Ising model on the rock-salt lattice, with J₁, J₂ and h

The infinite rock-salt lattice consists of the integer points (x, y, z), of type A where x + y + z is even and B where it is odd, with metric R² = x² + y² + z². Each site has a spin σ = ±1, and H = Σ J σᵢσⱼ − Σ h σᵢ, counting each pair once, with couplings labelled by symmetry class.

class | R² | example | pairs per site
1 | 1 | (0,0,0) to (1,0,0), A–B | 3
2 | 2 | (0,0,0) to (1,1,0), A–A | 3

Bound the ground-state energy per site, E₀, for (J₁, J₂, h) = (2, 1, 15), (−4, 1, 1), (2, 1, 2) and (3, 3, 4).

With spatial averages M = ⟨σ⟩ and C = ⟨σᵢσⱼ⟩, the energy per site is E = 3J₁C₁ + 3J₂C₂ − (1/2)hM_A − (1/2)hM_B. An inequality that holds in every state of a small cluster can be averaged over all the cluster's symmetry images. That makes it a linear constraint on these moments in any configuration, periodic or not. Below, a, b, c, … are the values on a cluster's sites, in order, and brackets give the classes of their pairs. Each step adds a constraint that the last optimum violates, and minimizes E again. The steps were picked from a wider search, with the final certificate known.

For (2, 1, 15), E = −(15/2)M_A − (15/2)M_B + 6C₁ + 3C₂. Term by term, E ≥ −24 at the moments (M_A, M_B, C₁, C₂) = (1, 1, −1, −1).
On the pair a (0,0,0), b (1,0,0) [types AB; in class 1], L₁ = ⟨(1−a)(1−b)⟩ = 1 − M_A − M_B + C₁ ≥ 0. It was −2 at the last optimum; now linear programming gives E ≥ −12 at (1, 1, 1, −1).
On (0,0,0), (1,1,0) [types AA; in class 2], L₂ = ⟨(1−a)(1−b)⟩ = 1 − 2M_A + C₂ ≥ 0. It was −2; now E ≥ −21/2 at (0, 1, 0, −1).
On the equilateral triangle a (0,0,0), b (1,1,0), c (1,0,1) [types AAA; all pairs in class 2], ⟨(a+b+c)²⟩ = 3 + 6C₂ ≥ 1, as the sum is odd, so L₃ = 1 + 3C₂ ≥ 0. It was −2; now E ≥ −9 at (1/3, 1, 1/3, −1/3).
On the regular tetrahedron a (0,0,0), b (1,1,0), c (1,0,1), d (0,1,1) [types AAAA; all pairs in class 2], ⟨(a+b+c+d−1)²⟩ = 5 − 8M_A + 12C₂ ≥ 1, so L₄ = 1 − 2M_A + 3C₂ ≥ 0. It was −2/3; now E ≥ −17/2 at (0, 1, 0, −1/3).
The certificate is E + 17/2 = 6L₁ + (1/4)L₃ + (3/4)L₄ + (3/2)(1 − M_B), in which no term is negative. From above, a search of periodic cells suggests σ = −1 only at (0,0,0), with periods (1,0,1), (1,0,−1), (0,2,0) (4-site cell). Per cell 6 of 12 and 8 of 12 pairs are antiparallel, which matches the optimum, so E₀ = −17/2.
Relative to the ordering energy (a uniformly random configuration’s energy minus this one’s), 17/2, the gap went 182%, 41%, 24%, 5.9%, 0, and dropping one constraint reopens it to 112% (L₁), 5.9% (L₃) or 5.9% (L₄). For general couplings the multipliers are 3J₁ on L₁, (6J₁ + 4J₂ − h)/4 on L₃, (h − 6J₁)/4 on L₄ and (h − 6J₁)/2 on (1 − M_B). Varying J₂ alone, the proof holds for J₂ ≥ 3/4. Below 3/4 the structure is beaten by σ = −1 only at (0,0,0), with periods (2,0,0), (0,2,0), (0,0,2) (8-site cell), with moments (1/2, 1, 1/2, 0).

For (−4, 1, 1), E = −(1/2)M_A − (1/2)M_B − 12C₁ + 3C₂. With L₁ to L₄, E ≥ −27/2 at (0, 1, 1, −1/3).
On the sites of L₁, L₅ = ⟨(1+a)(1−b)⟩ = 1 + M_A − M_B − C₁ ≥ 0. It was −1; now E ≥ −13 at (0, 0, 1, −1/3).
On (0,0,0), (1,0,0), (1,1,0) [types ABA; ab, bc in class 1; ac in 2], (a−b+c)² ≥ 1 gives L₆ = 1 − 2C₁ + C₂ ≥ 0. It was −4/3; now E ≥ −10 at (1, 1, 1, 1).
The certificate is E + 10 = 3L₆ + (1/2)(1 − M_A) + (1/2)(1 − M_B) + 6(1 − C₁). Take σ = +1 everywhere. Per cell 0 of 6 and 0 of 6 pairs are antiparallel, which matches the optimum, so E₀ = −10.
Relative to the ordering energy, 10, the gap went 35%, 30%, 0, and dropping one constraint reopens it to 30% (L₆). As C₂ = 1 + L₆ − 2(1 − C₁), and C₂ ≤ 1 always, any configuration within ε of E₀ has 1 − (1/3)ε ≤ C₂ ≤ 1.

For (2, 1, 2), E = −M_A − M_B + 6C₁ + 3C₂. With L₁ to L₆, E ≥ −7 at (0, 0, −1, −1/3).
On the sites of L₆, (a+b+c)² ≥ 1 gives L₇ = 1 + 2C₁ + C₂ ≥ 0. It was −4/3; now E ≥ −11/3 at (0, 2/3, −1/3, −1/3).
On the tetrahedron a (0,0,0), b (1,0,0), c (1,1,0), d (1,0,1) [types ABAA; ab, bc, bd in 1; ac, ad, cd in 2], ⟨(a+b+c+d−1)²⟩ = 5 − 6M_A − 2M_B + 6C₁ + 6C₂ ≥ 1, so L₈ = 2 − 3M_A − M_B + 3C₁ + 3C₂ ≥ 0. It was −2/3, but (−1/3, 1, −1/3, −1/3) still reaches −11/3.
On the sites of L₄, ⟨(a+b+c+d+1)²⟩ = 5 + 8M_A + 12C₂ ≥ 1, so L₉ = 1 + 2M_A + 3C₂ ≥ 0. It was −2/3; now E ≥ −18/5 at (−1/5, 4/5, −2/5, −1/5).
On a (0,0,0), b (1,0,0), c (1,1,0), d (1,0,1), e (0,1,1) [types ABAAA], add these lines, whose means follow the arrows:
  e → M_A
  −b → −M_B
  ab + bc + bd → 3C₁
  ac + ad + ae + cd + ce + de → 6C₂
Over 2⁵ states the least sum is −3, so L₁₀ = 3 + M_A − M_B + 3C₁ + 6C₂ ≥ 0. It was −2/5; now E ≥ −25/7 at (−1/7, 5/7, −3/7, −1/7).
On a (0,0,0), b (1,0,0), c (0,1,0), d (1,1,0), e (1,0,1), f (0,1,1) [types ABBAAA], add:
  −(a + d) → −2M_A
  −(b + c) → −2M_B
  ab + ac + bd + be + cd + cf → 6C₁
  ad + ae + af + de + df + ef → 6C₂
Over 2⁶ states the least sum is −4, so L₁₁ = 2 − M_A − M_B + 3C₁ + 3C₂ ≥ 0. It was −2/7; now E ≥ −7/2 at (0, 1/2, −1/2, 0).
The certificate is E + 7/2 = (3/4)L₁ + (9/4)L₇ + (1/4)L₁₁. Take σ = −1 only at (0,0,0), (1,1,0), (1,0,1), with periods (2,0,0), (0,2,0), (0,0,2) (8-site cell). Per cell 18 of 24 and 12 of 24 pairs are antiparallel, and the moments are (−1/2, 1, −1/2, 0), so E₀ = −7/2.
Relative to the ordering energy, 7/2, the gap went 100%, 4.8%, 4.8%, 2.9%, 2.0%, 0, and dropping one constraint reopens it to 24% (L₁), 43% (L₇) or 2.0% (L₁₁). The simpler choice of σ = −1 on type A and σ = +1 on type B has moments (−1, 1, −1, 1), so the certificate's nonzero term is L₁₁ = 2, and it lies (1/4)·2 = 1/2 above the lower bound.

For (3, 3, 4), E = −2M_A − 2M_B + 9C₁ + 9C₂. With L₁ to L₁₁, E ≥ −6 at (0, 0, −1/3, −1/3).
The certificate is E + 6 = (1/4)L₄ + (3/2)L₇ + (1/4)L₉ + 2L₁₁. Take σ = −1 only where x + z ≡ 0 mod 2 (4-site cell). Per cell 8 of 12 and 8 of 12 pairs are antiparallel, which matches the optimum, so E₀ = −6.
Relative to the ordering energy, 6, dropping one constraint reopens the gap to 22% (L₇) or 4.8% (L₁₁). Dropping just L₄ or L₉ costs nothing. For general couplings the multipliers are (4J₂ − 2J₁ − h)/8 on L₄, (6J₁ − 3h)/4 on L₇, (4J₂ − 2J₁ − h)/8 on L₉ and h/2 on L₁₁. Varying h alone, the proof holds for 0 ≤ h ≤ 6. Above 6 the structure is beaten by σ = −1 only at (0,0,0), with periods (1,0,1), (1,0,−1), (0,2,0) (4-site cell), with moments (0, 1, 0, −1/3).

The searches whose results were kept took 0.8 s.